Delsarte–Yudin bounds for 15 particles on the sphere S⁴ with the flat-topped repulsion exp(−(r/1.2)⁸)

N = 15 classical particles lie on the unit sphere in ℝ⁵, and r is the chord between two. The energy E sums exp(−(r/1.2)⁸) over all 105 pairs, and E₀ is its minimum. Particles may coincide.

Bounds are rounded outwards (lower ones down, upper ones up). Gaps and the slack on the trial come from the printed bounds, and shares of the slack are rounded so that they add up.

Write exp(−(r/1.2)⁸) as f(t), with t = x·y = 1 − r²/2. The zonal polynomials of S⁴ are P₁ = t, P₂ = (5t² − 1)/4, P₃ = (7t³ − 3t)/4, P₄ = (21t⁴ − 14t² + 1)/8, P₅ = (33t⁵ − 30t³ + 5t)/8, … By the addition theorem, each structure factor S_k = 1 + (2/15) Σ_pairs P_k(t) is a sum of squares. For h = Σ c_k P_k,
E = 112.5 c₀ − 7.5 h(1) + Σ_pairs (f − h) + 7.5 Σ_(k≥1) c_k S_k,
so E₀ ≥ 112.5 c₀ − 7.5 h(1) if h ≤ f and c₁, c₂, … ≥ 0. Numerically f = 0.259 + 0.688 P₁ + 0.572 P₂ − 0.133 P₃ − 0.547 P₄ − 0.204 P₅ + 0.288 P₆ + … The negative P₃ term rules out h = f.

Linear programs find h, and interval arithmetic proves h ≤ f. The dual optimum (uncertified) gives a particle w partners at each contact point t, and its first negative S_k shows the least degree worth trying next.
degree | t (w) with w ≥ 0.01 | f(t) | lower bound | next S_k ≤ −0.002 (k ≤ 20) | seconds
1 | −0.071 (14) | 0.007 | 0.77 | S₂ = −2.4 | 0.06
2 | −1 (1.7), 0.036 (12), 1 (0.28) | <10⁻¹², 0.04, 1 | 5.69 | S₃ = −0.75 | 0.02
3 | −1 (1.5), 0 (12), 1 (0.5) | <10⁻¹², 0.024, 1 | 5.92 | – | 0.05

The best of 300 descents puts the particles on 10 sites, to within r = 0.02: 5 sites holding 2 and 5 sites holding 1. Pairs of sites lie at t = −0.996 (×5), −0.043 (×10), −0.001 (×20), 0.051 (×10). Its S_k start 0.17, 0.0020, 0.48, 4.4, 0.29, 2.0. Its verified energy gives 5.92 ≤ E₀ ≤ 6.94. Relative to the upper bound, the gap is 89% at degree 1, 18% at 2 and 15% at 3.

A short certificate is exactly
h = 0.119 + 0.42 P₁ + 0.38 P₂ + 0.08 P₃,
with h ≤ f proved on 13 subintervals. It has h(1) = 0.999 against f(1) = 1, so E₀ ≥ 5.89. Its slack on the trial is 1.05. From unrounded values, the S_k supply 81.0% of that, including S₁ (52.6%) and S₃ (27.9%). The table shares out the rest, assigning the trial's pairs to the nearest local minimum of f − h.
t | P₁, P₂, P₃ | f | h | pairs | share of slack
−1 | −1, 1, −1 | <10⁻¹² | −0.001 | 10 | 1.7%
−9×10⁻⁵ | −9×10⁻⁵, −0.25, 7×10⁻⁵ | 0.024 | 0.024 | 90 | 16.8%
1 | 1, 1, 1 | 1.000 | 0.999 | 5 | 0.5%

The same h gives E₀ ≥ 0.0595N² − 0.4995N for every N.
N | lower | trial's sites × occupancy | upper
13 | 3.562 | 3×2 + 7×1 | 4.496
14 | 4.66 | 4×2 + 6×1 | 5.71
15 | 5.89 | 5×2 + 5×1 | 6.94
16 | 7.24 | 6×2 + 4×1 | 8.27
17 | 8.704 | 7×2 + 3×1 | 9.619

Must particles come close? If all pairs have r ≥ r₀, h ≤ f is only needed there, and degree 20 gives E ≥ 6.27 for r₀ = 0.3, E ≥ 6.56 for r₀ = 0.4 and E ≥ 7.00 for r₀ = 0.5. The last exceeds the upper bound, so every ground state has a pair with r < 0.5.